Lehmann's bounds on two ¹A₁ levels of Li₂H₂⁶⁺ (R × 5R/4 rectangle, R = 1.25 bohr)

Two electrons move in the continuum around fixed nuclei: Li(1), H(1), H(2) and Li(2) go round a rectangle, whose side Li(1)–H(1) is R and whose side H(1)–H(2) is 5R/4, where R = 1.25. In atomic units Ĥ = h₁ + h₂ + 1/r₁₂, with h = −∇²/2 − 3/r_Li(1) − 1/r_H(1) − 1/r_H(2) − 3/r_Li(2). Energies omit the nuclear repulsion, 2·3/1.25 + 1/1.5625 + 9/1.5625 + 2·3/2.001 ≈ 14.199. The point group is C2v, with Li(1) at (0, −0.78, −0.31), H(1) at (0, −0.78, 0.94), H(2) at (0, 0.78, 0.94) and Li(2) at (0, 0.78, −0.31). In the sector ¹A₁ (totally symmetric), the levels are E₀ ≤ E₁ ≤ …, with each multiplet counted once. Enclose the lowest few together.

Energy bounds are rounded outwards (lower ones and ρ down, upper ones up), and certified gaps are rounded up. The height above E₀ and its percentage come from the printed bounds.

The states of h below −1.61 are counted by the eigenvalues above 1 of its Birman–Schwinger kernel. Expanding that in 2024 Sturmians, with a bound on the rest, shows that eigenvalue number 28 is at most 0.973, so there are only 27: 11×a₁ + 7×b₂ + 6×b₁ + 3×a₂. Gaussian orbitals |i⟩ approximate those, and 2×b₁ + 4×a₁ + 4×b₂ + a₂ more allow for correlation. Bounds on their residuals prove h ≥ Σ eᵢ|i⟩⟨i| − 1.61(1 − P), where P projects on all 38. These are the main ones used below, with their radius about the centre of charge, their mean inverse distance from each kind of centre (which shows where they sit) and their e:

orbital | √⟨r²⟩ | ⟨1/r_Li(1)⟩ | ⟨1/r_H(1)⟩ | e
1a₁ | 0.925 | 1.76 | 0.68 | −8.035
1b₂ | 1.00 | 1.91 | 0.67 | −7.474
2a₁ | 1.24 | 0.83 | 1.08 | −4.822
3a₁ | 1.3 | 1.03 | 0.62 | −3.903
2b₂ | 1.5 | 0.76 | 1.07 | −3.855
4a₁ | 1.8 | 0.73 | 0.53 | −3.494
5a₁ | 1.8 | 0.62 | 0.65 | −2.880

Without repulsion a configuration has its bare energy, the sum of its e. A state with an electron outside P is only known to lie above −8.035 − 1.61 = −9.645, a ceiling on every bound from these orbitals. Bazley's projection restores part of the repulsion: by Cauchy–Schwarz, 1/r₁₂ is at least the operator that is (Q r₁₂ Q)⁻¹ on a set Q of configurations and 0 elsewhere, so that replacement lowers every level.

Alone in Q, a configuration is lifted by 1/⟨r₁₂⟩, which is less than its true ⟨1/r₁₂⟩, while the others stay at their bare energies. The lowest few are:

sector | configuration | bare | ⟨r₁₂⟩ | bare + 1/⟨r₁₂⟩ | ⟨1/r₁₂⟩
¹A₁ | (1a₁)² | −8.035 − 8.035 = −16.070 | 1.126 | −15.18 | 1.27
¹A₁ | (1b₂)² | −7.474 − 7.474 = −14.948 | 1.199 | −14.11 | 1.32
¹A₁ | 1a₁ 2a₁ | −8.035 − 4.822 = −12.857 | 1.461 | −12.17 | 0.884
¹A₁ | 1a₁ 3a₁ | −8.035 − 3.903 = −11.938 | 1.367 | −11.21 | 1.06
¹A₁ | 1a₁ 4a₁ | −8.035 − 3.494 = −11.529 | 1.796 | −10.97 | 0.747
¹A₁ | 1b₂ 2b₂ | −7.474 − 3.855 = −11.329 | 1.726 | −10.75 | 0.778
¹A₁ | 1a₁ 5a₁ | −8.035 − 2.880 = −10.915 | 1.954 | −10.40 | 0.631

That projection supplies a ρ ≤ Eₙ. Take the lowest n Ritz functions ψ of K correlated Gaussians, with upper bounds λ and residuals r = (Ĥ − λ)ψ. If their matrix of (Ĥ − x)(Ĥ − ρ) has k negative eigenvalues, then at least k levels lie between x and ρ, so Eₙ₋ₖ > x. That is Lehmann's bound. Even with half its kinetic energy, h is certified to stay above −14.1. So with T the electrons' kinetic energy and any s > 0, Ĥ + c ≥ (T + s)/2 for c = 28.2 + s/2. Dividing the product by Ĥ + c gives a weighted bound, in which (ρ + c)μ takes the place of ‖r‖² when x is near λ, for a certified μ ≥ 2⟨r|(T + s)⁻¹|r⟩. For comparison, "one by one" estimates the gap from applying that to single functions from the top down, each taking as its ρ the better of the result for the level above and Bazley's bound on it.

¹A₁ has 15·16/2 (a₁⊗a₁) + 11·12/2 (b₂⊗b₂) + 8·9/2 (b₁⊗b₁) + 4·5/2 (a₂⊗a₂) = 232 configurations. With Q made from the lowest orbitals:

orbitals | size of Q | E₀ ≥ | E₁ ≥ | E₂ ≥
1 | 1 | −15.182 | −14.948 | −12.857
2 | 2 | −15.156 | −13.851 | −12.857
3 | 4 | −15.153 | −13.841 | −12.154
4 | 5 | −15.151 | −13.840 | −12.153
6 | 10 | −15.143 | −13.795 | −12.133
9 | 18 | −15.130 | −13.774 | −12.129
13 | 34 | −15.127 | −13.769 | −12.106
27 | 121 | −15.122 | −13.748 | −12.100
32 | 170 | −15.110 | −13.722 | −12.092
38 | 232 | −15.096 | −13.649 | −12.077

Take n = 2, ρ = −12.077, s = 5 and c = 30.7. In brackets is each Ritz value's gap to its weighted lower bound, with both rounded outwards:

K | λ₀ | λ₁ | seconds
8 | −15.026 (0.618) | −13.429 (1.600) | 0.1
16 | −15.047 (0.154) | −13.499 (0.397) | 0.3
32 | −15.056 (0.029) | −13.511 (0.092) | 0.8
64 | −15.0584 (0.0045) | −13.514 (0.012) | 2.8
128 | −15.05866 (0.00063) | −13.5143 (0.0016) | 11
256 | −15.058704 (0.000065) | −13.51440 (0.00017) | 49

At K = 256, the certified gaps compare with the estimates from the matrix's diagonal alone:

level | ‖r‖²/(ρ − λ) | unweighted gap | μ(ρ + c)/(ρ − λ) | weighted gap | one by one
E₀ | 0.482/2.981704 ≈ 0.16 | 0.17 | 1.02×10⁻⁵·18.623/2.981704 ≈ 6.4×10⁻⁵ | 0.000065 | 0.00011
E₁ | 0.477/1.43740 ≈ 0.33 | 0.34 | 1.29×10⁻⁵·18.623/1.43740 ≈ 0.00017 | 0.00017 | 0.00017

level | leading configurations (uncertified) | best enclosure | height above E₀
E₀ | (1a₁)² 85%, (1b₂)² 13% | [−15.058769, −15.058704] | —
E₁ | (1b₂)² 83%, (1a₁)² 13% | [−13.51457, −13.51440] | [1.544134, 1.544369] (±0.0076%)